Local-energy lower bounds in the S sector of charges −2, −1, +2 with masses 1, 4, 6

Particles 1, 2 and 3 have charges −2, −1, +2 and masses 1, 4, 6, and move in continuous space. With ħ = 1,
H = p₁²/2 + p₂²/8 + p₃²/12 − 4/r₁ − 2/r₂ + 2/r₁₂,
where r₁ and r₂ are measured from particle 3 and p₃ = −p₁ − p₂.
The S sector has L = 0 and even parity. Its continuum starts at E∞ = −48/7, the 1s energy of the pair (1, 3), whose reduced mass is 6/7. Bound the bottom E₁ of its spectrum from below without knowing any higher level, with gaps relative to |E∞|.

Bounds and the final range are rounded outwards (lower ends down, upper ends up). Gaps come from the printed numbers.

Barta's inequality. Take φ = exp(−S), which needn't be normalizable. Writing ψ = φf gives ⟨H⟩ = ∫ |φ|² Σᵢ|∇ᵢf|²/(2mᵢ) + ⟨Hφ/φ⟩, so E₁ is at least the infimum of the local energy Hφ/φ = V + Σᵢ(ΔᵢS − |∇ᵢS|²)/(2mᵢ). The poles of the potential V cancel if S's slope in each distance is exactly that pair's reduced mass times its attraction, here (6/7) × 4, 2.4 × 2 and −0.8 × 2. That gives S₀ = (24/7)r₁ + 4.8r₂ − 1.6r₁₂ and, with θᵢ the angle at particle i,
Hφ/φ = −464/35 + (192/35) cos θ₁ + 1.92 cos θ₂ − (96/35) cos θ₃.
This is least on a straight line, since a stationary triangle would need all three cosines' coefficients to share a strict sign. With particle 1, 2 or 3 in the middle it is −3424/175, −2176/175 or −544/175, so E₁ ≥ −3424/175. Dropping the repulsion and p₃² gives −16, which is better. From above, 126 Hylleraas terms give E₁ ≤ −7.4432.

Cubic corrections. Take S = S₀ + P/(ℓ² + r₁² + r₂²) with ℓ = 0.5, where the cubic P leaves those slopes unchanged wherever two particles meet. Hφ/φ is concave in P, so the best P solves a convex problem. Its terms were dropped one at a time, always the one least missed on a sample of triangles. The table admits them in the reverse order, and gives the best bound so far:
term added | E₁ ≥ | gap/|E∞|
r₁₂² | −3424/175 | 1.8
r₂(r₁² − r₁₂²) | −15.68 | 1.2
r₁³ | −13.54 | 0.89
r₁(r₂² − r₁₂²) | −13.39 | 0.87
r₂³ | −13.02 | 0.81
r₁₂³ | −12.81 | 0.78
[r₁r₂(r₁ + r₂ − r₁₂) + r₁₂(r₁² + r₂²)/2] | −11.38 | 0.57
r₁² | −10.98 | 0.52
r₂² | −10.79 | 0.49
r₁₂(r₁² − r₂²) | −10.79 | 0.49
With all the terms, ℓ = 0.2 gives −11.26, ℓ = 1 gives −10.83 and ℓ = 3 gives −14.16.

Certificates. Clearing denominators turns Hφ/φ − E into a polynomial of degree 11, and its Bernstein coefficients are checked to be nonnegative on boxes of size and shape that cover all triangles, however large. With P's coefficients rounded, which can cost a little,
P = 0.26r₁₂² − 1.3r₂(r₁² − r₁₂²) proves E₁ ≥ −15.72;
P = 0.58r₁₂² − r₁³ − 0.59r₂³ − 0.55r₁(r₂² − r₁₂²) − 0.57r₂(r₁² − r₁₂²) proves E₁ ≥ −13.11;
P = 0.62r₁² + 0.56r₂² + 0.35r₁₂² − 2.3r₁³ − 2.1r₂³ − r₁₂³ − 1.8r₁(r₂² − r₁₂²) − 1.8r₂(r₁² − r₁₂²) + 1.8[r₁r₂(r₁ + r₂ − r₁₂) + r₁₂(r₁² + r₂²)/2] proves E₁ ≥ −10.87. On a few triangles, the local energy of S₀ compares as follows with that for the last P, whose three parts use the unrounded slopes:
r₁, r₂, r₁₂ | Hφ/φ for S₀ | S's three slopes | V | terms linear in S | quadratic term | Hφ/φ
0.2, 0.4, 0.2 | −19.6 | 3.33, 3.80, −0.516 | −15.00 | 20.35 | −12.99 | −7.64
0.2, 1, 0.8 | −19.6 | 3.40, 2.54, 0.471 | −19.500 | 21.033 | −8.377 | −6.844
0.4, 0.2, 0.2 | −12.4 | 2.34, 4.71, −0.516 | −10.0 | 12.9 | −9.2 | −6.3
0.4, 0.6, 0.8 | −7.1 | 2.96, 3.40, 0.421 | −10.83 | 8.66 | −8.38 | −10.55
0.4, 2, 2 | −11.1 | 3.59, 2.39, 0.437 | −10.0 | 10.8 | −9.4 | −8.6
0.6, 0.8, 1 | −8.4 | 2.49, 3.08, 0.621 | −7.2 | 4.8 | −7.1 | −9.5
1, 0.4, 0.8 | −10.6 | 0.986, 4.66, 0.525 | −6.50 | 6.33 | −6.06 | −6.23
1.2, 1.6, 2 | −8.4 | 2.32, 2.82, 0.683 | −3.6 | 2.1 | −6.4 | −7.9

What holds the cubic bound down at ℓ = 0.5. The dual optimum (uncertified) is a distribution over the triangles where Hφ/φ is least. Each row merges nearby triangles and shows the heaviest:
weight | r₁, r₂, r₁₂
52% | 0.425, 0.470, 0.742
15% | infinitely large, as 1.00 : 1.00 : ≈ 0 (flat)
13% | 0.174, 0.174, ≈ 0 (flat)
10% | 0.432, ≈ 0, 0.432 (flat)
7% | infinitely large, as ≈ 0 : 1.00 : 1.00 (flat)
3% | ≈ 0, 0.502, 0.502 (flat)
< 1% | all others

Higher degrees. Take S = S₀ + P/(ℓ² + r₁² + r₂²)ⁿ, with P of degree 2n + 1 and ℓ from a coarse scan:
n | coefficients | ℓ | E₁ ≥ | gap/|E∞| | seconds
1 | 10 | 0.5 | −10.79 | 0.49 | 0.6
2 | 40 | 0.5 | −7.948 | 0.074 | 3
3 | 98 | 0.5 | −7.5347 | 0.013 | 30
So −7.5347 ≤ E₁ ≤ −7.4432. The binding energy lies between 0.5860 and 0.6776.